Exactly solvable pieces for the spin-5/2 Heisenberg model on the frustrated bilayer triangular lattice, J = (1, 2/3, 1)

Spins 5/2 sit on the infinite frustrated bilayer triangular lattice. Its 2D cell has two sites (A1, A2), and A1(1,0) is A1 shifted by (1,0) cells. Each cell's 13 bonds form three symmetry classes:
class 1, J₁ = 1: A1–A1(1,0), A1–A1(0,1), A1–A1(1,−1), A2–A2(1,0), A2–A2(0,1), A2–A2(1,−1) (in a layer, making separate nets)
class 2, J₂ = 2/3: A1–A2 (rungs, making dimers)
class 3, J₃ = 1: A1–A2(1,0), A1–A2(−1,0), A1–A2(0,1), A1–A2(0,−1), A1–A2(1,−1), A1–A2(−1,1) (diagonals between the layers, making a connected net)
H = Σ J Sᵢ·Sⱼ counts each bond once, with ħ = 1. Bound the ground-state energy per site, e.

Decimal bounds are rounded outwards (lower ones down, upper ones up). Gaps and percentages come from the printed numbers.

Let cₖ be the mean of ⟨S·S⟩ over class k. The classes have 3, 1/2 and 3 bonds per site, so e = 3c₁ + (1/3)c₂ + 3c₃. An operator inequality on a small piece, averaged over its symmetry copies, constrains c₁, c₂ and c₃ in any state. Minimizing e under such constraints gives a lower bound. A piece's sites are numbered as listed, and a sum of spins shares its letter with its quantum number.

Single bonds allow −35/4 ≤ c₁, c₂, c₃ ≤ 25/4, so e ≥ −665/12, with the optimum c = (−35/4, −35/4, −35/4).

Stars.
(a) On the twelve-arm star {A1, A1(1,0), A1(−1,0), A1(0,1), A1(0,−1), A2(1,0), A2(−1,0), A2(0,1), A2(0,−1), A1(1,−1), A1(−1,1), A2(1,−1), A2(−1,1)}, K = S₂+…+S₁₃ and T = S₁+K give S₁·K = (1/2)T(T+1) − (1/2)K(K+1) − 35/8, with minimum −155/2 at (K, T) = (30, 55/2) (next −75 at (29, 53/2), then −145/2 at (28, 51/2)). Its six class-1 and six class-3 bonds give 6c₁ + 6c₃ ≥ −155/2, which the last optimum's −105 violates.
(b) On the 13-arm star {A1, A2, A1(1,0), A1(−1,0), A1(0,1), A1(0,−1), A2(1,0), A2(−1,0), A2(0,1), A2(0,−1), A1(1,−1), A1(−1,1), A2(1,−1), A2(−1,1)}, K = S₂+…+S₁₄ and T = S₁+K give S₁·K = (1/2)T(T+1) − (1/2)K(K+1) − 35/8, with minimum −335/4 at (K, T) = (65/2, 30) (next −325/4 at (63/2, 29), then −315/4 at (61/2, 28)). Its six class-1, one class-2 and six class-3 bonds give 6c₁ + c₂ + 6c₃ ≥ −335/4, which the last optimum's −455/4 violates.
By (a) and (b), e = (1/6)(6c₁ + 6c₃) + (1/3)(6c₁ + c₂ + 6c₃) ≥ −155/12 − 335/12 = −245/6, now at c = (−25/4, −25/4, −20/3).

Simplices.
(c) On the 6-site simplex {A1, A2, A1(1,0), A1(0,1), A2(1,0), A2(0,1)}, T = S₁+…+S₆ gives (the sum of all pairs' products among S₁, S₂, S₃, S₄, S₅, S₆) = (1/2)T(T+1) − 105/4, with minimum −105/4 at T = 0 (next −101/4 at 1, then −93/4 at 2). Its six class-1, three class-2 and six class-3 bonds give 6c₁ + 3c₂ + 6c₃ ≥ −105/4, which the last optimum's −385/4 violates.
By c₂ ≤ 25/4 and (c), e = (7/6)(−c₂) + (1/2)(6c₁ + 3c₂ + 6c₃) ≥ −175/24 − 105/8 = −245/12, now at c = (−9/4, 25/4, −21/4).

Complete multipartite pieces.
(d) On the complete multipartite graph of 1 + 1 + 1 + 1 + 3 sites {A1(1,0), A1(0,1), A2(1,0), A2(0,1), A1, A2, A1(1,1)}, K = S₅+S₆+S₇ and T = S₁+S₂+S₃+S₄+K give (the sum of all pairs' products among S₁, S₂, S₃, S₄, K) = (1/2)T(T+1) − (1/2)K(K+1) − 35/2, with minimum −49 at (K, T) = (15/2, 1/2) (next −95/2 at (15/2, 3/2), then −45 at (15/2, 5/2)). Its eight class-1, two class-2 and eight class-3 bonds give 8c₁ + 2c₂ + 8c₃ ≥ −49, which the last optimum's −95/2 satisfies.
They gain nothing, as c = (−9/4, 25/4, −21/4) still satisfies all 36 inequalities kept for these pieces. The others aren't listed here.

Pieces with weighted inner bonds.
(e) On the 8-site piece {A1(0,1), A2(0,1), A1(1,−1), A2(1,−1), A1, A2, A1(1,0), A2(1,0)}, K = S₁+S₂+S₃+S₄, L = S₅+S₆+S₇+S₈ and T = K+L give 6K·L + 11(S₅·S₆ + S₅·S₇ + S₅·S₈ + S₆·S₇ + S₆·S₈ + S₇·S₈) = 3T(T+1) + (5/2)L(L+1) − 3K(K+1) − 385/2, with minimum −715/2 at (K, L, T) = (10, 5, 5) and (10, 6, 4) (next −693/2 at (10, 4, 6) and (10, 7, 3)). Its ten class-1, two class-2 and ten class-3 bonds, counted with their weights, give 70c₁ + 22c₂ + 70c₃ ≥ −715/2, which the last optimum's −775/2 violates.
By c₂ ≤ 25/4 and (e), e = (64/105)(−c₂) + (3/70)(70c₁ + 22c₂ + 70c₃) ≥ −80/21 − 429/28 = −1607/84, now at c = (−85/28, 25/4, −113/28).

Trial states give upper bounds.
Point the spins in a plane, with A1 at 0°, A2 at 0°, and turn them by 120° and 240° per cell along the two axes. Then c₁ = (25/4)cos 120°, c₂ = (25/4)cos 0° and c₃ = (25/4)cos 120°, so e ≤ −50/3 < −16.6666.
Put the whole cell up, reversing with each step along the second axis. Then 4 of 6, 0 of 1 and 4 of 6 bonds are antiparallel, so c = (−25/12, 25/4, −25/12) and e ≤ −125/12 < −10.4166.
On each antiparallel bond, with i up and j down, now apply exp(−2iθ SˣᵢSʸⱼ), and write s = sin θ, u = cos θ. These gates commute, and a partner of spin S shortens a site's mean spin by u^(2S). Summing 2S over a site's partners gives m = 40. With g = uᵐ⁻¹, a gated bond's ⟨S·S⟩ is multiplied by gᵢgⱼ + s(gᵢ + gⱼ), and any other's by u^(2S) for each partner that its ends don't share:
  c₁ = (25/12)u⁴⁰ − (25/6)u⁷⁸ − (25/3)su³⁹
  c₂ = 25/4
  c₃ = (25/12)u⁴⁰ − (25/6)u⁷⁸ − (25/3)su³⁹
At s = 0.03, c ≈ (−2.222387, 6.25, −2.222387) and e ≤ −11.2509.

Each row keeps the pieces above it, except in the last column. Gaps run from the exact fractions above to the −50/3 of the coplanar state, relative to its magnitude.
pieces added | inequalities kept for these pieces (the strongest for each left side) | e ≥ | gap | e ≥ from these and single bonds
single bonds | 6 | −55.4167 | 233% | −55.4167
stars | 13 | −40.8334 | 145% | −40.8334
simplices | 6 | −20.4167 | 23% | −20.4167
complete multipartite pieces | 36 | −20.4167 | 23% | −20.9792
pieces with weighted inner bonds | 4688 | −19.1310 | 15% | −19.1310
The last column also rests on:
  for complete multipartite pieces, e = (5/12)(−c₂) + (3/8)(8c₁ + 2c₂ + 8c₃) ≥ −125/48 − 147/8 = −1007/48
Of the inequalities kept in all rows together, 4738 aren't printed above, as no bound in the table needs them.

So −19.1310 ≤ e ≤ −16.6666. The coplanar state, with c = (−25/8, 25/4, −25/8), leaves slack 0 in c₂ ≤ 25/4 and 115/2 in (e). Multiplied by 64/105 and 3/70, that is 0% and 100% of the gap of 69/28. With e ≤ −50/3, the inequalities above force c₁ ≤ 2.858; c₂ ≥ 3.035; c₃ ≤ 2.858.